An exotic atom with one p̄, two K⁻ and three π⁻ around a charge 6

One p̄, two K⁻ and three π⁻, with masses rounded to 6.7, 7/2 and 1, move in the continuum around a fixed point charge, with Coulomb forces alone: H = Σ (pᵢ²/(2mᵢ) − 6/rᵢ) + Σ 1/rᵢⱼ. The K⁻ are bosons. The π⁻ are bosons. Bound the lowest energy E.

Final and intermediate bounds are rounded outwards (lower ones down, upper ones up). Gaps come from the printed bounds.

1. No repulsion. The 1s orbitals have exponents 40.2, 21 and 6 and energies −120.6, −63 and −18, so E ≥ −120.6 − 2·63 − 3·18 = −300.6.

2. Pair projections. By Cauchy–Schwarz, 1/rᵢⱼ is at least 1/⟨rᵢⱼ⟩ times the projector on both being in 1s. For 1s exponents a and b, ⟨r⟩ = 3/(2a) + 3/(2b) − (3a² + 7ab + 3b²)/(2(a + b)³). With lengths in units of 1/6:
p̄K⁻: ⟨r⟩ = 3/13.4 + 3/7 − (3·6.7² + 7·6.7·(7/2) + 3·(7/2)²)/(2·10.2³) ≤ 0.4944, and 6/0.4944 ≥ 12.13
p̄π⁻: ⟨r⟩ = 3/13.4 + 3/2 − (3·6.7² + 7·6.7 + 3·1²)/(2·7.7³) ≤ 1.522, and 6/1.522 ≥ 3.94
K⁻K⁻: ⟨r⟩ = 35/(16·(7/2)) = 0.625, and 6/0.625 = 9.6
K⁻π⁻: ⟨r⟩ = 3/7 + 3/2 − (3·(7/2)² + 7·(7/2) + 3·1²)/(2·(9/2)³) ≤ 1.577, and 6/1.577 ≥ 3.80
π⁻π⁻: ⟨r⟩ = 35/16 ≤ 2.188, and 6/2.188 ≥ 2.74
Leaving 1s costs at least 90.4 for p̄, 47.2 for K⁻ and 13.5 for π⁻. The projectors commute, so it's enough to list the extra energy by how many of each species stay in 1s:
(1, 2, 3): 2·12.13 + 3·3.94 + 9.6 + 6·3.80 + 3·2.74 = 76.7
(1, 2, 2): 13.5 + 2·12.13 + 2·3.94 + 9.6 + 4·3.80 + 2.74 = 73.18
(1, 2, 1): 2·13.5 + 2·12.13 + 3.94 + 9.6 + 2·3.80 = 72.4
(1, 2, 0): 3·13.5 + 2·12.13 + 9.6 = 74.36
(1, 1, 3): 47.2 + 12.13 + 3·3.94 + 3·3.80 + 3·2.74 = 90.77
(1, 1, 2): 47.2 + 13.5 + 12.13 + 2·3.94 + 2·3.80 + 2.74 = 91.05
(1, 1, 1): 47.2 + 2·13.5 + 12.13 + 3.94 + 3.80 = 94.07
(0, 2, 3): 90.4 + 9.6 + 6·3.80 + 3·2.74 = 131.02
In all other cases the excitations alone cost more than the first row. The least is at (1, 2, 1), so E ≥ −300.6 + 72.4 = −228.2.

3. A trial state. The orbital e^(−ar) has ⟨p²⟩ = a² and ⟨1/r⟩ = a, and repels e^(−br) by ab(a² + 3ab + b²)/(a + b)³. Use e^(−39r) for p̄, e^(−18r) for K⁻ and e^(−2.6r) for π⁻.
p̄: 39²/13.4 − 6·39 ≤ −120.4
K⁻: 18²/7 − 6·18 ≤ −61.7
π⁻: 2.6²/2 − 6·2.6 ≤ −12.2
p̄K⁻: ⟨1/r⟩ = 39·18·(39² + 3·39·18 + 18²)/57³ ≤ 14.98
p̄π⁻: ⟨1/r⟩ = 39·2.6·(39² + 3·39·2.6 + 2.6²)/41.6³ ≤ 2.59
K⁻K⁻: ⟨1/r⟩ = 5·18/8 = 11.25
K⁻π⁻: ⟨1/r⟩ = 18·2.6·(18² + 3·18·2.6 + 2.6²)/20.6³ ≤ 2.53
π⁻π⁻: ⟨1/r⟩ = 5·2.6/8 ≤ 1.63
E ≤ −120.4 − 2·61.7 − 3·12.2 + 2·14.98 + 3·2.59 + 11.25 + 6·2.53 + 3·1.63 ≤ −211.3.

Result: −228.2 ≤ E ≤ −211.3. The gap is 18.9% of the trial energy's rise above step 1, 89.3. The trial orbitals correspond to charges of about 5.82 for p̄, 5.14 for K⁻ and 2.60 for π⁻. Step 2 is limited by the escape of two π⁻ from 1s, which saves 4.3 against (1, 2, 3).

Second case. One p̄, two K⁻ and three π⁻, with masses rounded to 6.7, 7/2 and 1, move in the continuum around a fixed point charge, with Coulomb forces alone: H = Σ (pᵢ²/(2mᵢ) − 7/rᵢ) + Σ 1/rᵢⱼ.

1. No repulsion. The 1s orbitals have exponents 46.9, 49/2 and 7 and energies −164.15, −343/4 and −49/2, so E ≥ −164.15 − 2·(343/4) − 3·(49/2) ≥ −409.2.

2. Pair projections. With lengths in units of 1/7:
p̄K⁻: ⟨r⟩ = 3/13.4 + 3/7 − (3·6.7² + 7·6.7·(7/2) + 3·(7/2)²)/(2·10.2³) ≤ 0.4944, and 7/0.4944 ≥ 14.15
p̄π⁻: ⟨r⟩ = 3/13.4 + 3/2 − (3·6.7² + 7·6.7 + 3·1²)/(2·7.7³) ≤ 1.522, and 7/1.522 ≥ 4.59
K⁻K⁻: ⟨r⟩ = 35/(16·(7/2)) = 0.625, and 7/0.625 = 11.2
K⁻π⁻: ⟨r⟩ = 3/7 + 3/2 − (3·(7/2)² + 7·(7/2) + 3·1²)/(2·(9/2)³) ≤ 1.577, and 7/1.577 ≥ 4.43
π⁻π⁻: ⟨r⟩ = 35/16 ≤ 2.188, and 7/2.188 ≥ 3.19
Leaving 1s costs at least 123.1 for p̄, 64.3 for K⁻ and 18.3 for π⁻.
(1, 2, 3): 2·14.15 + 3·4.59 + 11.2 + 6·4.43 + 3·3.19 = 89.42
(1, 2, 2): 18.3 + 2·14.15 + 2·4.59 + 11.2 + 4·4.43 + 3.19 = 87.89
(1, 2, 1): 2·18.3 + 2·14.15 + 4.59 + 11.2 + 2·4.43 = 89.55
(1, 2, 0): 3·18.3 + 2·14.15 + 11.2 = 94.4
(1, 1, 3): 64.3 + 14.15 + 3·4.59 + 3·4.43 + 3·3.19 = 115.08
(1, 1, 2): 64.3 + 18.3 + 14.15 + 2·4.59 + 2·4.43 + 3.19 = 117.98
(0, 2, 3): 123.1 + 11.2 + 6·4.43 + 3·3.19 = 170.45
In all other cases the excitations alone cost more than the first row. The least is at (1, 2, 2), so E ≥ −409.15 + 87.89 ≥ −321.3.

3. A trial state. Use e^(−46r) for p̄, e^(−21r) for K⁻ and e^(−4r) for π⁻.
p̄: 46²/13.4 − 7·46 ≤ −164.0
K⁻: 21²/7 − 7·21 = −84
π⁻: 4²/2 − 7·4 = −20
p̄K⁻: ⟨1/r⟩ = 46·21·(46² + 3·46·21 + 21²)/67³ ≤ 17.53
p̄π⁻: ⟨1/r⟩ = 46·4·(46² + 3·46·4 + 4²)/50³ ≤ 3.96
K⁻K⁻: ⟨1/r⟩ = 5·21/8 ≤ 13.13
K⁻π⁻: ⟨1/r⟩ = 21·4·(21² + 3·21·4 + 4²)/25³ ≤ 3.82
π⁻π⁻: ⟨1/r⟩ = 5·4/8 = 2.5
E ≤ −164.0 − 2·84 − 3·20 + 2·17.53 + 3·3.96 + 13.13 + 6·3.82 + 3·2.5 ≤ −301.5.

Result: −321.3 ≤ E ≤ −301.5. The gap is 18.4% of the trial energy's rise above step 1, 107.7. The trial orbitals correspond to charges of about 6.87 for p̄, 6.00 for K⁻ and 4.00 for π⁻. Step 2 is limited by the escape of one π⁻ from 1s, which saves 1.53 against (1, 2, 3).

Third case. One p̄, two K⁻ and three π⁻, with masses rounded to 6.7, 7/2 and 1, move in the continuum around a fixed point charge, with Coulomb forces alone: H = Σ (pᵢ²/(2mᵢ) − 10/rᵢ) + Σ 1/rᵢⱼ.

1. No repulsion. The 1s orbitals have exponents 67, 35 and 10 and energies −335, −175 and −50, so E ≥ −335 − 2·175 − 3·50 = −835.

2. Pair projections. With lengths in units of 1/10:
p̄K⁻: ⟨r⟩ = 3/13.4 + 3/7 − (3·6.7² + 7·6.7·(7/2) + 3·(7/2)²)/(2·10.2³) ≤ 0.4944, and 10/0.4944 ≥ 20.22
p̄π⁻: ⟨r⟩ = 3/13.4 + 3/2 − (3·6.7² + 7·6.7 + 3·1²)/(2·7.7³) ≤ 1.522, and 10/1.522 ≥ 6.57
K⁻K⁻: ⟨r⟩ = 35/(16·(7/2)) = 0.625, and 10/0.625 = 16
K⁻π⁻: ⟨r⟩ = 3/7 + 3/2 − (3·(7/2)² + 7·(7/2) + 3·1²)/(2·(9/2)³) ≤ 1.577, and 10/1.577 ≥ 6.34
π⁻π⁻: ⟨r⟩ = 35/16 ≤ 2.188, and 10/2.188 ≥ 4.57
Leaving 1s costs at least 251.2 for p̄, 131.2 for K⁻ and 37.5 for π⁻.
(1, 2, 3): 2·20.22 + 3·6.57 + 16 + 6·6.34 + 3·4.57 = 127.9
(1, 2, 2): 37.5 + 2·20.22 + 2·6.57 + 16 + 4·6.34 + 4.57 = 137.01
(1, 2, 1): 2·37.5 + 2·20.22 + 6.57 + 16 + 2·6.34 = 150.69
(1, 2, 0): 3·37.5 + 2·20.22 + 16 = 168.94
(1, 1, 3): 131.2 + 20.22 + 3·6.57 + 3·6.34 + 3·4.57 = 203.86
(0, 2, 3): 251.2 + 16 + 6·6.34 + 3·4.57 = 318.95
In all other cases the excitations alone cost more than the first row. The least is at (1, 2, 3), so E ≥ −835 + 127.9 = −707.1.

3. A trial state. Use e^(−66r) for p̄, e^(−32r) for K⁻ and e^(−7r) for π⁻.
p̄: 66²/13.4 − 10·66 ≤ −334.9
K⁻: 32²/7 − 10·32 ≤ −173.7
π⁻: 7²/2 − 10·7 = −45.5
p̄K⁻: ⟨1/r⟩ = 66·32·(66² + 3·66·32 + 32²)/98³ ≤ 26.30
p̄π⁻: ⟨1/r⟩ = 66·7·(66² + 3·66·7 + 7²)/73³ ≤ 6.88
K⁻K⁻: ⟨1/r⟩ = 5·32/8 = 20
K⁻π⁻: ⟨1/r⟩ = 32·7·(32² + 3·32·7 + 7²)/39³ ≤ 6.59
π⁻π⁻: ⟨1/r⟩ = 5·7/8 ≤ 4.38
E ≤ −334.9 − 2·173.7 − 3·45.5 + 2·26.30 + 3·6.88 + 20 + 6·6.59 + 3·4.38 ≤ −672.8.

Result: −707.1 ≤ E ≤ −672.8. The gap is 21.1% of the trial energy's rise above step 1, 162.2. The trial orbitals correspond to charges of about 9.85 for p̄, 9.14 for K⁻ and 7.00 for π⁻.